Glauber dynamics of the Ising model with mixed couplings on the three-leg tube

Every site of the three-leg tube (each site has 2 leg bonds and 2 rung bonds) has a spin + or −. A configuration's weight has a factor 6/5 per leg bond with equal spins and 3/5 per rung bond with equal spins. At rate 1 each site is redrawn given the rest. Bound the generator's least nonzero decay rate Δ, for all large periodic systems whose length is a multiple of 6 cells.

All bounds and ranges are rounded outwards (lower limits down, upper ones up). The percentage width comes from the printed bounds.

Dobrushin's bound. A one-site difference between two coupled copies heals at rate 1. It spreads to a neighbour no faster than its influence, the total variation by which it changes that neighbour's law. So Δ ≥ 1 − Σ influence. Throughout, outside neighbours are treated as independent, even if shared or adjacent, which only adds cases. A site's law, as one neighbour (the partner) changes, with one row for each value of its odds:
other neighbours | odds +:− without the partner | P(+) if the partner is +, − | influence (decimals rounded up)
leg bond:
leg +, rung ++ | 54:125 | 324/949, 9/34 | 0.0768
leg +, rung +− | 6:5 | 36/61, 1/2 | 11/122
leg +, rung −− | 10:3 | 4/5, 25/34 | 11/170
leg −, rung ++ | 3:10 | 9/34, 1/5 | 11/170
leg −, rung +− | 5:6 | 1/2, 25/61 | 11/122
leg −, rung −− | 125:54 | 25/34, 625/949 | 0.0768
rung bond:
leg ++, rung + | 108:125 | 324/949, 36/61 | 0.2488
leg ++, rung − | 12:5 | 36/61, 4/5 | 64/305
leg +−, rung + | 3:5 | 9/34, 1/2 | 4/17
leg +−, rung − | 5:3 | 1/2, 25/34 | 4/17
leg −−, rung + | 5:12 | 1/5, 25/61 | 64/305
leg −−, rung − | 125:108 | 25/61, 625/949 | 0.2488
With the largest influences rounded up, 1 − (2·11/122 + 2·0.2488) gives Δ ≥ 0.322.

Pairs. Minus the generator is a sum H of projectors hₓ = 1 − (conditional average over site x), which commute unless adjacent, so H² ≥ H + Σ{h,h′} over bonds. Also {h,h′} ≥ −c(h + h′), with c the two sites' maximal correlation given the rest. The largest distinct values:
bond | their odds without each other | joint weights | c²
leg | 6:5, 6:5 | [[36,25], [25,25]] | 275²/(61·50·61·50) = 121/14884
rung | 108:125, 108:125 | [[11664,22500], [22500,15625]] | 0.0619
So the largest c on each bond equals the largest influence, and this gains nothing on Dobrushin.

The coefficient of h may depend on the other sites, which h leaves alone. An exact check shows {h,h′} + ah + a′h′ ≥ 0 with these a, listed by the site's odds without its partner, for partner +, −:
leg bond: 54:125 → 0.08, 0.08; 125:54 → 0.08, 0.08; 6:5 → 0.1, 0.09; 10:3 → 0.07, 0.07; 3:10 → 0.07, 0.07; 5:6 → 0.09, 0.1
rung bond: 108:125 → 0.25, 0.26; 125:108 → 0.26, 0.25; 12:5 → 0.2, 0.26; 3:5 → 0.25, 0.23; 5:3 → 0.23, 0.25; 5:12 → 0.26, 0.2
Over its bonds, a site's a add up, for example, to 2·0.08 + 2·0.25 = 0.66 amid leg ++, rung ++; 2·0.1 + 0.26 + 0.2 = 0.66 amid leg ++, rung +−; 0.08 + 0.07 + 2·0.25 = 0.65 amid leg +−, rung ++; 0.09 + 0.09 + 0.23 + 0.23 = 0.64 amid leg +−, rung +−; 0.08 + 0.07 + 2·0.25 = 0.65 amid leg +−, rung −−; 2·0.1 + 0.26 + 0.2 = 0.66 amid leg −−, rung +−; 2·0.08 + 2·0.25 = 0.66 amid leg −−, rung −−. The largest possible sum is 0.66, so Δ ≥ 0.34.

Clusters. A semidefinite program shares the products in H² among the bonds and the connected sets of k sites, so that each set's Σb{h,h′} + Σah is ≥ 0 for every boundary. Then Δ ≥ 1 − Σa, summed over the sets that contain a site.
k | shapes | boundary cases | Δ ≥ (each a constant) | Δ ≥ (each a depends on the neighbours) | unknowns in the latter | seconds
2 | 2 | 42 | 0.322 | 0.363 | 24 | 0.04
3 | 3 | 259 | 0.588 | 0.5988 | 100 | 0.6
4 | 7 | 1645 | 0.5945 | 0.6011 | 273 | 23
Without the positive products of non-neighbours, k = 4 gives 0.5999.

Upper bound. Δ ≤ ⟨H²⟩/⟨H⟩ for any test function. Take Σεₓuₓ, with u = 1, −1 on +, − and ε having phases in multiples of π/3 whose differences have mean cosine 1 on leg bonds and −1/2 on rung bonds (averaging over the pattern's symmetric images gives every such bond that mean). With dₓ = hₓuₓ, the ratio is 1 + 2Σ_bonds Re(ε*ε′)⟨dd′⟩/Σ_sites |ε|²⟨d²⟩. Each average lies between its extremes over all boundary conditions of a surrounding patch:
patch | ⟨d²⟩ | ⟨dd′⟩ leg | ⟨dd′⟩ rung | Δ ≤
8 sites (0.02 s) | 0.891 to 0.897 | −0.074 to −0.0729 | 0.2067 to 0.2077 | 0.6071
10 sites (0.02 s) | 0.8945 to 0.8951 | −0.0738 to −0.0732 | 0.2069 to 0.2071 | 0.6053
14 sites (0.05 s) | 0.89485 to 0.89491 | −0.07351 to −0.07349 | 0.207009 to 0.207019 | 0.6045
20 sites (0.8 s) | 0.894889 to 0.89489 | −0.073506 to −0.073505 | 0.207013 to 0.207014 | 0.6044
Per cell, the last is 1 + (−6·0.073505 − 3·0.207013)/(3·0.89489). So 0.6011 ≤ Δ ≤ 0.6044, a width of 0.55% of the upper bound.